Bounds on the magnetization curve of the mixed-spin (1, 1/2) Heisenberg antiferromagnet on a bond-depleted face-centred cubic lattice, J = (1, 2/3, 1/3)

Spins 1 (A sites) and 1/2 (B sites) sit on an infinite face-centred cubic lattice with 1/3 of its bonds removed. Its 3D cell has two sites (A, B), and B(0,0,−1) is B shifted by (0,0,−1) cells. Each cell's eight bonds form three symmetry classes:
class 1, J₁ = 1: A–B, A–B(0,0,−1), A–B(−1,−1,0), A–B(−1,−1,−1) (making sheets)
class 2, J₂ = 2/3: A–A(1,0,0), A–A(0,1,0) (making sheets)
class 3, J₃ = 1/3: A–B(0,−1,0), A–B(−1,0,−1) (making chains)
H = Σ J Sᵢ·Sⱼ − h Σ Sᶻᵢ counts each bond once, with ħ = 1. Bound the ground-state energy per site e at every h ≥ 0, and the field h* at which all spins become polarized.

Decimal bounds and ranges are rounded outwards (lower ends down, upper ends up). Gaps come from the rounded bounds.

Let c₁, c₂, c₃ be the mean of ⟨S·S⟩ over each class, and m that of ⟨Sᶻ⟩, which by site letter is m = (1/2)m(A) + (1/2)m(B). Then e = 2c₁ + (2/3)c₂ + (1/3)c₃ − hm. A piece with total spin T has Tᶻ ≤ T, so any rising line under its levels, plotted against T, is an operator inequality in Tᶻ. Averaged over the piece's symmetry copies, it holds for these means in any state. S₁, S₂, … are a piece's spins as listed, and a sum of spins shares its letter with its quantum number.

The bond B–A has levels −1, 1/2 at T = 1/2, 3/2, so c₁ ≥ max[−1, (3/2)m(A) + (3/2)m(B) − 7/4].
The bond A–A(1,0,0) has levels −2, −1, 1 at T = 0, 1, 2, so c₂ ≥ max[−2, 2m(A) − 2, 4m(A) − 3].
The bond B(0,−1,0)–A likewise gives c₃ ≥ max[−1, (3/2)m(A) + (3/2)m(B) − 7/4].
(a) On the complete bipartite graph of 2 + 3 sites {A, A(1,1,0), B, B(0,0,−1), A(1,0,0)}, K = S₁+S₂, L = S₃+S₄+S₅ and T = K+L give K·L = (1/2)T(T+1) − (1/2)L(L+1) − (1/2)K(K+1). Its lowest level for each T is −6, −5, −3, 0, 4 at T = 0, 1, 2, 3, 4, and Tᶻ averages to 3m(A) + 2m(B). So
  4c₁ + 2c₂ ≥ max[−6, 3m(A) + 2m(B) − 6, 6m(A) + 4m(B) − 7, 9m(A) + 6m(B) − 9, 12m(A) + 8m(B) − 12].
(b) On the 5-site piece {A, B, A(1,0,0), B(0,−1,0), B(0,0,−1)}, K = S₄+S₅, L = S₃+K, M = S₂+L and T = S₁+M give 2S₁·M + 3S₃·K = T(T+1) − M(M+1) + (3/2)L(L+1) − (3/2)K(K+1) − 5. Its lowest level for each T is −8, −5, 0, 8 at T = 1/2, 3/2, 5/2, 7/2, and Tᶻ averages to 2m(A) + 3m(B). So
  7c₁ + 2c₂ + 5c₃ ≥ max[−8, 6m(A) + 9m(B) − 19/2, 10m(A) + 15m(B) − 25/2, 16m(A) + 24m(B) − 20].
(c) On the four-arm star {B, A, A(0,0,1), A(1,1,0), A(1,1,1)}, K = S₂+S₃+S₄+S₅ and T = S₁+K give S₁·K = (1/2)T(T+1) − (1/2)K(K+1) − 3/8. Its lowest level for each T is −1, −3/2, −2, −5/2, 2 at T = 1/2, 3/2, 5/2, 7/2, 9/2, and Tᶻ averages to 4m(A) + m(B). So
  4c₁ ≥ max[−5/2, 18m(A) + (9/2)m(B) − 73/4].
(d) On the eight-arm star {A, B, B(0,0,−1), B(−1,−1,0), B(−1,−1,−1), A(1,0,0), A(−1,0,0), A(0,1,0), A(0,−1,0)}, K = S₂+…+S₉ and T = S₁+K give S₁·K = (1/2)T(T+1) − (1/2)K(K+1) − 1. Its lowest level for each T is −2, −3, −4, −5, −6, −7, −1, 6 at T = 0, 1, 2, 3, 4, 5, 6, 7, and Tᶻ averages to 5m(A) + 4m(B). So
  4c₁ + 4c₂ ≥ max[−7, 30m(A) + 24m(B) − 37, 35m(A) + 28m(B) − 43].

Minimizing e under these, with c₁ ≤ 1/2, c₂ ≤ 1, c₃ ≤ 1/2, |m(A)| ≤ 1 and |m(B)| ≤ 1/2, gives a broken line:
h | optimal c₁, c₂, c₃ | optimal m(A), m(B) | e ≥
0 to 6/5 | −5/8, −9/8, −11/40 | 7/16, −1/8 | −251/120 − (5/32)h
6/5 to 2 | −5/8, −9/8, −7/32 | 7/16, −3/32 | −199/96 − (11/64)h
2 to 10/3 | −5/8, −9/8, 13/40 | 3/40, 9/20 | −227/120 − (21/80)h
10/3 to 68/15 | −5/8, −9/8, 49/120 | 1/24, 1/2 | −671/360 − (13/48)h
68/15 to 100/21 | −5/8, −25/32, 1/2 | 5/32, 1/2 | −77/48 − (21/64)h
100/21 to 124/21 | −5/8, −25/56, 1/2 | 17/56, 25/56 | −29/21 − (3/8)h
124/21 to 57/8 | −43/82, −37/82, 1/2 | 15/41, 37/82 | −97/82 − (67/164)h
57/8 to 113/15 | −5/14, −5/14, 1/2 | 3/7, 1/2 | −11/14 − (13/28)h
113/15 to 25/3 | −1/4, −1/4, 9/20 | 1/2, 1/2 | −31/60 − (1/2)h
25/3 to 93/11 | −1/10, −1/10, 1/2 | 3/5, 1/2 | −1/10 − (11/20)h
93/11 to 89/9 | −1/142, 1/71, 1/2 | 48/71, 69/142 | 23/142 − (165/284)h
above 89/9 | 1/2, 1, 1/2 | 1, 1/2 | 11/6 − (3/4)h
As e is concave in h, and its slope is at least −3/4, only the corners need proof, each by a positive combination of the inequalities. For example:
  h = 0: e = (1/15)(7c₁ + 2c₂ + 5c₃) + c₁ + (8/15)(c₁ + c₂) ≥ −8/15 − 5/8 − 14/15 = −251/120
  h = 124/21: e = (4/21)(2c₁ − 3m(A) − 3m(B)) + (1/7)(−c₃) + (10/21)(2c₁ + c₂ − 3m(A) − 2m(B)) + (2/21)(7c₁ + 2c₂ + 5c₃ − 10m(A) − 15m(B)) ≥ −2/3 − 1/14 − 5/3 − 25/21 = −151/42
  h = 89/9: e = (1/6)(2c₁ − 3m(A) − 3m(B)) + (2/9)(−c₃) + (4/9)(2c₁ + c₂ − 6m(A) − 4m(B)) + (1/9)(7c₁ + 2c₂ + 5c₃ − 16m(A) − 24m(B)) ≥ −7/12 − 1/9 − 8/3 − 20/9 = −67/12

Trial states give upper bounds. In the cone state the spins have azimuth 0° at A, 180° at B, advancing by 180°, 180° and 0° per cell along the axes, and one polar angle θ. So e ≤ −(3/2) sin²θ + (11/6) cos²θ − (3/4)h cos θ, which is least at cos θ = (9/80)h, up to 1.
State 1 has all spins up: c₁ = 1/2, c₂ = 1, c₃ = 1/2 and m = 3/4, so e ≤ 11/6 − (3/4)h.

The pieces are added one at a time below. Gaps are relative to 1.500, the size of the trial energy at h = 0. The last column is what the inequalities allow once e is at most the trial energy, before that is rounded.
h | e ≥ from bonds | with (a) | with (b) | with (c) | with (d) | e ≤ | gap | m over its saturated value
0 | −3.667 | −3.000 | −2.600 | −2.425 | −2.092 | −1.500 (cone) | 39% | ≤ 0.47
2 | −4.167 | −3.167 | −2.700 | −2.525 | −2.417 | −1.668 (cone) | 50% | ≤ 0.64
4 | −4.667 | −3.667 | −3.100 | −2.959 | −2.948 | −2.175 (cone) | 52% | 0.02 to 0.78
6 | −5.167 | −4.167 | −3.635 | −3.635 | −3.635 | −3.018 (cone) | 41% | 0.20 to 0.88
8 | −5.667 | −4.834 | −4.517 | −4.517 | −4.517 | −4.200 (cone) | 21% | 0.42 to 0.98

Above h = 89/9 the lower bound equals the polarized state's energy, so h* ≤ 89/9. The cone is lower than that state up to h = 80/9. Small tilts εu, with u = 4, −3 on A, B and reversed with each step along the first or second axis, do better. As Σ(uᵢ − uⱼ)² is 196, 128 and 2 by class, they change a cell's energy by ε²/2 times hΣSᵢuᵢ² − ΣJSᵢSⱼ(uᵢ − uⱼ)² = (41/2)h − 551/3, which is negative for h < 1102/123. So 8.959 ≤ h* ≤ 9.889.